A particle in a nonomino

· · A B
C D E ·
F G H ·
I · · ·

A to I are unit squares. Bound the lowest eigenvalue λ of the continuum −∇² in the lettered region, with ψ = 0 on its walls. How much does λ rise when one square is removed?

Bounds, including those on each rise, are rounded outwards (lower ones down, upper ones up). Gaps and rises come from the printed bounds.

Enlarging the region lowers λ, so the enclosing 4×4 box gives λ ≥ π²(1/16 + 1/16) ≥ 1.233. Rounding it into a disc of the same area 9 also lowers it (Faber–Krahn), so λ ≥ 2.4048²π/9 ≥ 2.018. Along a wall-to-wall chord of length ℓ, the kinetic energy is at least π²/ℓ² per unit probability. Summed over the axis-parallel chords through a point, 1/ℓ² is 1/9 + 1/9 = 2/9 in C, E, F and H; 1/9 + 1/4 = 13/36 in A, D and G; 1/9 + 1 = 10/9 in I; 1/4 + 1 = 5/4 in B. So λ ≥ 2π²/9 ≥ 2.193.

The inscribed 3×2 rectangle CDEFGH gives λ ≤ 13π²/36 ≤ 3.565. A better trial state mixes the normalized ground states of three rectangles, each extended by zero: u₁ on CDEFGH (3×2, level 3.565), u₂ on AEH (1×3, level 10.97) and u₃ on CFI (1×3, level 10.97). Where they overlap, (∫uᵢuⱼ, ∫∇uᵢ·∇uⱼ) is (0.290, 0.637) for u₁u₂ and u₁u₃. These are rounded to the safe side, and ψ = 50u₁ + 3u₂ + 3u₃ has ∫ψ² ≥ 2692 and ∫|∇ψ|² ≤ 9492.16, so λ ≤ 3.527.

Hersch's method gives each shared edge its own number p, and adds p∫ψ² over that edge to the energy on one side and −p∫ψ² on the other, which changes nothing in total. Each square then separates into intervals with these Robin coefficients at their ends (∞ at walls), and λ is at least the lowest square's level. The table gives each interval's two coefficients and its ground state, with rounded constants and coordinates measured within the square, and adds up the exact levels, each rounded down.

square | x ends: ground state | y ends: ground state | level ≥
A | (∞, 2.59): sin(2.40x) | (−1.71, ∞): sinh(1.57(1−y)) | 5.73 − 2.46 = 3.27
B | (−2.59, ∞): sinh(2.56(1−x)) | (∞, ∞): sin(πy) | −6.55 + 9.86 = 3.31
C | (∞, −0.63): sin(1.02x) | (−0.11, ∞): sin(1.50(1−y)) | 1.03 + 2.24 = 3.27
D | (0.63, 0.22): cos(0.872x − 0.63) | (0.02, ∞): sin(1.58(1−y)) | 0.76 + 2.50 = 3.26
E | (−0.22, ∞): sin(1.42(1−x)) | (0.15, 1.71): sin(1.12(1−y) + 0.58) | 2.00 + 1.26 = 3.26
F | (∞, −0.32): sin(1.34x) | (2.59, 0.11): sin(1.22y + 0.44) | 1.78 + 1.48 = 3.26
G | (0.32, 0.6): cos(0.916x − 0.34) | (∞, −0.02): sin(1.56y) | 0.83 + 2.42 = 3.25
H | (−0.6, ∞): sin(1.05(1−x)) | (∞, −0.15): sin(1.47y) | 1.10 + 2.15 = 3.25
I | (∞, ∞): sin(πx) | (∞, −2.59): sinh(2.56y) | 9.86 − 6.55 = 3.31

Hence λ ≥ 3.25, set by G and H. Subdividing tightens this. Each row below uses the optimal p on its grid for the lower bound, and Rayleigh–Ritz with piecewise biquadratic functions for the upper one. Graded parts grow as 1:3:5:… from both ends.

parts per side | numbers p | functions | lower | upper | gap/upper | time
1 | 10 | 21 | 3.26 | 3.46 | 5.8% | 5 ms
2 equal | 56 | 113 | 3.337 | 3.417 | 2.3% | 10 ms
4 equal | 256 | 513 | 3.373 | 3.410 | 1.1% | 20 ms
8 equal | 1088 | 2177 | 3.391 | 3.407 | 0.47% | 90 ms
8 graded | 1088 | 2177 | 3.3977 | 3.4054 | 0.23% | 90 ms
16 graded | 4480 | 8961 | 3.4028 | 3.4051 | 0.068% | 0.5 s

The certificate's 3.25 closes 87% of the gap between the chords' 2.193 and the upper bound 3.4051.

Removing a square can only raise λ. The same method encloses the new level, here for six of the squares, favouring the well-occupied ones, beside the (uncertified) probability that each held before. Rises are measured from [3.4028, 3.4051].

removed | probability | lower | upper | rise
C | 9.2% | 4.460 | 4.470 | 30% to 32%
D | 29% | 7.966 | 8.000 | 133% to 136%
E, which cuts off AB | 12% | 4.484 | 4.492 | 31% to 33%
F, which cuts off I | 11% | 4.464 | 4.474 | 31% to 32%
G | 29% | 7.630 | 7.671 | 124% to 126%
I | 0.3% | 3.475 | 3.478 | 2.0% to 2.3%